Magnetization steps of spins 1 on a polyhedron of 13 triangles, 3 pentagons and 1 hexagon

All 15 sites have spin s = 1. H = Σ J Sᵢ·Sⱼ over 30 bonds:
J = 1 on the path 1–2–…–15, 1–3, 1–7, 1–8, 2–4, 2–11, 3–5, 4–11, 5–14, 6–14, 6–15, 7–15, 8–10, 9–12, 9–13, 10–12, 13–15
Bound the lowest energy E(S) of each total spin. With M the total Sᶻ, which M are provably the ground state's in H − hM?

Bounds on E(S) are rounded outwards (lower ones down, upper ones up). Gaps come from the printed bounds.

The polarized state has E(15) = 30×1 = 30. A magnon Σ uᵢS⁻ᵢ lowers this by ε if εuᵢ = Σⱼ J sⱼ(uᵢ − uⱼ). Here Σⱼ J sⱼ is 4 on every site, which leads to ε(ε − 2)(ε − 5)²(ε − 6)⁵(ε³ − 9ε² + 24ε − 17)² = 0. The largest ε is 6 (5-fold). With each spin split into 2s spins 1/2, magnons are bosons whose hard cores and SᶻSᶻ repulsion (J > 0) only raise the energy, so E(15 − k) ≥ 30 − 6k, and ε is the saturation field. A mode with this ε has u = 1 on {1,4,6} and −1 on {2,5,7}, and 0 elsewhere.

For S = 5, split H − 2M into solvable pieces, whose minima add up to a lower bound. S(A) sums the spins on the sites A. M′ is a piece's own M:
  0.5 S(1,2,3)² − M′ is least at spin 0: 0.5×0 − 1×0 = 0; likewise S(6,7,15)² and S(8,9,10)²
  0.5 S(1,7,8)² − M′ is least at spin 0: 0.5×0 − 1×0 = 0
  0.5 S(2,4,11)² − M′ is least at spin 0: 0.5×0 − 1×0 = 0; likewise S(3,4,5)², S(5,6,14)², S(9,12,13)², S(10,11,12)² and S(13,14,15)²
The pieces' fields total 2×1 = 2 on every site. Subtract the squares' s(s+1) terms, 30. The sum is −30, so at M = S, E(S) ≥ −30 + 2S.

A moment bound minimizes ⟨H⟩ requiring only ⟨O†O⟩ ≥ 0 for spin polynomials O of a given degree, and that S² acts as S(S+1) in the moments used. From degree 2 it also uses two facts about a sector's lowest state: ⟨[H, Sᵢ·Sⱼ×Sₖ]⟩ = 0, and ⟨[O, [H, O]]⟩ ≥ 0 for O = Σ c Sᵢ·Sⱼ. At S = 5 the sizes are 22 (<0.1 s) and 996 (3 s) moments. Certified bounds on E(S), with the pieces retuned for each S:
S | multiplets | magnons ≥ | pieces ≥ | degree 1 ≥ | degree 2 ≥ | trial ≤
14 | 14 | 24.000 | 24.000 | 11.999 | 23.444 | 24.000
13 | 105 | 18.000 | 18.000 | 6.399 | 17.302 | 18.020
12 | 545 | 12.000 | 12.000 | 1.199 | 11.573 | 12.421
11 | 2170 | 6.000 | 6.000 | −3.601 | 6.262 | 7.219
10 | 6993 | 0.000 | 0.000 | −8.001 | 1.373 | 2.575
9 | 18,837 | −6.000 | −4.000 | −12.001 | −3.087 | −1.825
8 | 43,290 | −12.000 | −8.000 | −15.601 | −7.108 | −5.866
7 | 85,995 | −18.000 | −12.000 | −18.801 | −10.681 | −9.527
6 | 148,785 | −24.000 | −16.000 | −21.601 | −13.794 | −12.687
5 | 224,796 | −30.000 | −20.000 | −24.001 | −16.438 | −15.430
4 | 295,659 | −36.000 | −22.000 | −26.001 | −18.611 | −17.232
3 | 334,425 | −42.000 | −24.000 | −27.601 | −20.312 | −18.782
2 | 315,420 | −48.000 | −26.000 | −28.801 | −21.548 | −20.010
1 | 227,475 | −54.000 | −28.000 | −29.601 | −22.340 | −20.846
0 | 83,097 | −60.000 | −30.000 | −30.001 | −22.702 | −21.275

Relative to the spectrum's width, about 30 + 21.275 = 51.275, the worst gaps to the trial energies are 76% for magnons (at S = 0), 17% for pieces (at S = 0), 23% for degree 1 (at S = 14) and 3.0% for degree 2 (at S = 2).

M = S is lowest wherever its trial energy − hS is below the lower bound − hS′ of every other spin S′. That proves no step below saturation.